Stretching zero-point energy of germylsilane

Consider the 7 bonds of germylsilane (SMILES [SiH3][GeH3]), leaving out all other motion: 1 is Ge–Si (2.398 Å, a = 1.2 Å⁻¹); 2, 3 and 4 are Ge–H (1.544 Å, a = 1.45 Å⁻¹); 5, 6 and 7 are Si–H (1.493 Å, a = 1.47 Å⁻¹). With Δrᵢ a bond's extension and aᵢ its Morse parameter, let xᵢ = aᵢΔrᵢ ∈ ℝ, pᵢ = −i∂/∂xᵢ and yᵢ = 1 − exp(−xᵢ). Wilson's kinetic matrix and B3LYP/def2-SVP force constants, rounded and without couplings under 0.4%, give symmetric matrices g and f. In cm⁻¹, H = p·gp + y·fy, with

p·gp = 1.2p₁² + 35.6(p₂² + p₃² + p₄²) + 37.4(p₅² + p₆² + p₇²) − 0.28(p₁p₂ + p₁p₃ + p₁p₄) − 0.73(p₁p₅ + p₁p₆ + p₁p₇) − 0.3(p₂p₃ + p₂p₄ + p₃p₄) − 0.84(p₅p₆ + p₅p₇ + p₆p₇),
y·fy = 27700y₁² + 31600(y₂² + y₃² + y₄²) + 33100(y₅² + y₆² + y₇²) + 480(y₁y₅ + y₁y₆ + y₁y₇) + 520(y₅y₆ + y₅y₇ + y₆y₇).

Bound its lowest eigenvalue E. All claims are about this model, not about experiment.

Bounds, including any figure marked "at least", are rounded outwards (lower ones down, upper ones up); within lower bounds, ε and d·η/2 are rounded up, and the bonds' energies down. The percentages below come from the printed numbers.

Uncoupled, each bond would be a Morse oscillator with energy √(gᵢᵢfᵢᵢ) − gᵢᵢ/4, in all 182.0184 + 3·1051.7413 + 3·1103.2775 = 6647.0748. Since |2gᵢⱼpᵢpⱼ| ≤ ε(gᵢᵢpᵢ² + gⱼⱼpⱼ²) for ε = |gᵢⱼ|/√(gᵢᵢgⱼⱼ), and likewise for f, paying for the cross terms leaves the shares (0.769, 0.968, 0.968, 0.968, 0.921, 0.921, 0.921) of the gᵢᵢ and (0.976, 1, 1, 1, 0.976, 0.976, 0.976) of the fᵢᵢ. So E ≥ 157.71 + 3·1034.91 + 3·1046.27 = 6401.25, and with one quantum in bond 1 the next level is at least 6715.31.

Completing a square with any vector field F(x) gives p·gp ≥ div F − F·g⁻¹F. Take F = N(y − η) for a matrix N with diagonal d, so that div F = Σdᵢ(1 − yᵢ), and put η = f⁻¹d/2. What remains is a quadratic form, and

E ≥ tr N − d·η/2 whenever f − Nᵀg⁻¹N ⪰ 0.

For N = diag(136.7, 1050.5, 1050.5, 1050.5, 1095.3, 1095.3, 1095.3) that matrix has the pivots 12000, 566, 518, 431, 748, 563, 13.5, and E ≥ 6574.1 − 53.08. The choice N = √(gf) makes the matrix vanish. Its trace is half the sum of the harmonic frequencies 362.7, 2112.4, 2125.7, 2125.7, 2217.1, 2228.9, 2228.9, which before their rounding is at least 6700.7645. It has d = (181.42, 1060.63, 1060.63, 1060.63, 1112.48, 1112.48, 1112.48) and η = (0.00285, 0.0168, 0.0168, 0.0168, 0.0165, 0.0165, 0.0165), whose unrounded values give d·η/2 ≤ 54.5327.

From above, take the product of exp(−bᵢ(1 − mᵢ)xᵢ + bᵢyᵢ), with b = (151.9, 29.79, 29.79, 29.79, 29.75, 29.75, 29.75) and means ⟨y⟩ = m = (0.00286, 0.0168, 0.0168, 0.0168, 0.0165, 0.0165, 0.0165). Its energy is 3296.38 (kinetic) + 3296.70 (variances) + 54.51 (m·fm). Ritz's method multiplies it by polynomials in y. Each distance below is to the best opposite bound, 6646.235286 or 6646.235328, relative to the anharmonic correction 54.5327.

method | bound | distance | time
N diagonal | ≥ 6521.02 | 230% | 40 ms
N on bonds that meet (31 entries) | ≥ 6646.213 | 0.041% | 40 ms
N full (49 entries) | ≥ 6646.2318 | 0.0065% | 30 ms
degree 0 (1 function) | ≤ 6647.6 | 2.5% | 50 ms
degree 2 (36 functions) | ≤ 6646.255 | 0.036% | 50 ms
degree 4 (330 functions) | ≤ 6646.23540 | 0.00021% | 50 ms
degree 6 (1716 functions) | ≤ 6646.235328 | 7.7×10⁻⁵% | 100 ms

Temple's inequality, with the variance 0.002826 at degree 6 and the next level's bound 6715.31, gives E ≥ 6646.235286. That beats the full N. So 6646.235286 ≤ E ≤ 6646.235328 for germylsilane, and the uncoupled value is too high by at least 0.83.

Forcing some entries of N to zero, and maximizing its trace again, shows what the 5 kinds of pair with the largest |NᵢⱼNⱼᵢ| are worth; the loss is the fall in the lower bound. Couplings are relative to the geometric mean of the diagonal, and the correlation of the y's is the Ritz state's.

pairs | bonds | in g | in f | correlation | loss
(1,2) (1,3) (1,4) | Ge–Si, Ge–H | −0.021 | 0 | −0.008 | 16
(1,5) (1,6) (1,7) | Ge–Si, Si–H | −0.054 | 0.008 | −0.022 | 37
(2,3) (2,4) (3,4) | Ge–H, Ge–H | −0.004 | 0 | −0.002 | 13
(5,6) (5,7) (6,7) | Si–H, Si–H | −0.011 | 0.008 | −0.009 | 11
(2,6) (3,7) (4,5) | Ge–H, Si–H | 0 | 0 | −2×10⁻⁶ | <0.3

For other masses, recalculate the full N, and the Ritz value at degree 6 with b and m adapted to the new g. A deuteron on bond 2 makes g₂₂ = 18.03 and 6344.7622 ≤ E ≤ 6344.7658. A deuteron on bond 5 makes g₅₅ = 19.34 and 6337.8487 ≤ E ≤ 6337.8526. In this model deuterium therefore prefers bond 5 (Si–H), by at least 6.9 cm⁻¹.

Gaps and ratios use the printed bounds unless stated. Intermediate decimals and uncertified values are each rounded from full precision. The final lower bound is from Temple's inequality.